A particle in a wavy disc with the harmonics 5 and 6

A hard wall follows (1.25ρ cos t, ρ sin t), with ρ = 1 + 0.05 cos 5t − 0.05 cos 6t. Bound the lowest eigenvalue λ of the continuum −∇² inside.

Bounds, including those on the sums u and v, are rounded outwards (lower ones down, upper ones up). Percentages come from the printed bounds.

The area is 1.253125π, so Faber–Krahn gives λ ≥ 4.615. In polar coordinates, these two sums solve −∇²ψ = k²ψ exactly, for k = 2.16 and 2.25:

u = J₀(2.16r) + 0.01 J₁(2.16r) cos θ + 0.31 J₂(2.16r) cos 2θ − 0.17 J₃(2.16r) cos 3θ + 0.62 J₄(2.16r) cos 4θ + 3.6 J₅(2.16r) cos 5θ − 17 J₆(2.16r) cos 6θ
v = J₀(2.25r) + 0.08 J₁(2.25r) cos θ + 0.28 J₂(2.25r) cos 2θ − 0.12 J₃(2.25r) cos 3θ + 0.64 J₄(2.25r) cos 4θ + 2.5 J₅(2.25r) cos 5θ − 13 J₆(2.25r) cos 6θ

Along the part of the wall that symmetry doesn't repeat, with each term rounded to three decimals and left out if that gives zero:

t | r, θ | u on the wall | v on the wall
0° | 1.250, 0.0° | −0.142 + 0.004 + 0.146 − 0.043 + 0.059 + 0.099 − 0.110 = 0.013 | −0.190 + 0.032 + 0.134 − 0.033 + 0.069 + 0.082 − 0.105 = −0.011
15° | 1.251, 12.1° | −0.143 + 0.004 + 0.133 − 0.035 + 0.039 + 0.049 − 0.033 = 0.014 | −0.191 + 0.032 + 0.122 − 0.027 + 0.046 + 0.040 − 0.031 = −0.009
30° | 1.200, 24.8° | −0.093 + 0.004 + 0.092 − 0.011 − 0.008 − 0.046 + 0.075 = 0.013 | −0.143 + 0.032 + 0.085 − 0.008 − 0.010 − 0.038 + 0.072 = −0.010
45° | 1.092, 38.7° | 0.024 + 0.004 + 0.029 + 0.014 − 0.034 − 0.053 + 0.032 = 0.016 | −0.027 + 0.032 + 0.027 + 0.011 − 0.040 − 0.044 + 0.031 = −0.010
60° | 1.041, 54.2° | 0.083 + 0.003 − 0.040 + 0.028 − 0.026 + 0.001 − 0.033 = 0.016 | 0.033 + 0.025 − 0.037 + 0.021 − 0.030 + 0.001 − 0.031 = −0.018
75° | 1.068, 71.5° | 0.052 + 0.002 − 0.103 + 0.025 + 0.010 + 0.049 − 0.017 = 0.018 | 0.001 + 0.013 − 0.096 + 0.020 + 0.011 + 0.041 − 0.016 = −0.026
90° | 1.050, 90.0° | 0.073 − 0.127 + 0.033 + 0.042 = 0.021 | 0.022 − 0.119 + 0.039 + 0.040 = −0.018
105° | 0.969, 108.5° | 0.170 − 0.002 − 0.092 − 0.020 + 0.007 − 0.031 − 0.010 = 0.022 | 0.121 − 0.014 − 0.087 − 0.016 + 0.008 − 0.026 − 0.009 = −0.023
120° | 0.988, 125.8° | 0.147 − 0.003 − 0.037 − 0.024 − 0.021 − 0.001 − 0.024 = 0.037 | 0.098 − 0.026 − 0.035 − 0.019 − 0.025 − 0.023 = −0.030
135° | 1.172, 141.3° | −0.064 − 0.004 + 0.031 − 0.017 − 0.043 + 0.072 + 0.047 = 0.022 | −0.114 − 0.029 + 0.028 − 0.013 − 0.051 + 0.060 + 0.045 = −0.074
150° | 1.304, 155.2° | −0.192 − 0.004 + 0.096 + 0.013 − 0.011 + 0.066 + 0.118 = 0.086 | −0.237 − 0.026 + 0.088 + 0.010 − 0.013 + 0.055 + 0.112 = −0.011
165° | 1.219, 167.9° | −0.112 − 0.005 + 0.131 + 0.033 + 0.036 − 0.043 − 0.029 = 0.011 | −0.161 − 0.034 + 0.121 + 0.025 + 0.042 − 0.036 − 0.027 = −0.070
180° | 1.125, 180.0° | −0.013 − 0.005 + 0.135 + 0.035 + 0.042 − 0.062 − 0.061 = 0.071 | −0.064 − 0.039 + 0.126 + 0.027 + 0.049 − 0.052 − 0.059 = −0.012

A fine grid with a bound on the second derivative proves u ≥ 0.0062 and v ≤ −0.0067 on the whole wall. As v(0) = 1, a nodal domain of v lies inside, so λ ≤ 2.25² = 5.0625. If u were negative somewhere inside, that nodal domain would have the level 2.16², and so by Faber–Krahn an area of at least 1.239π. For r ≤ 0.15, |Jₘ(x)| ≤ (x/2)ᵐ/m! gives u ≥ J₀(0.324) − 0.006 > 0. The remaining area 1.230625π is too small. So u is positive, and by Barta λ ≥ 2.16² = 4.6656. Linear programs for the coefficients, which must leave a margin for the gaps in the grid, give:

highest order | lower | upper | gap/upper | time
0 | 3.39 | 6.35 | 47% | 0.2 s
1 | 3.53 | 5.89 | 40% | 0.4 s
2 | 4.16 | 5.45 | 24% | 0.4 s
4 | 4.20 | 5.35 | 21% | 0.5 s
7 | 4.73 | 4.98 | 5.0% | 0.7 s
11 | 4.78 | 4.93 | 3.0% | 1.0 s
17 | 4.834 | 4.879 | 0.92% | 1.5 s

The best lower bound, 4.834, beats Faber–Krahn by 4.7%.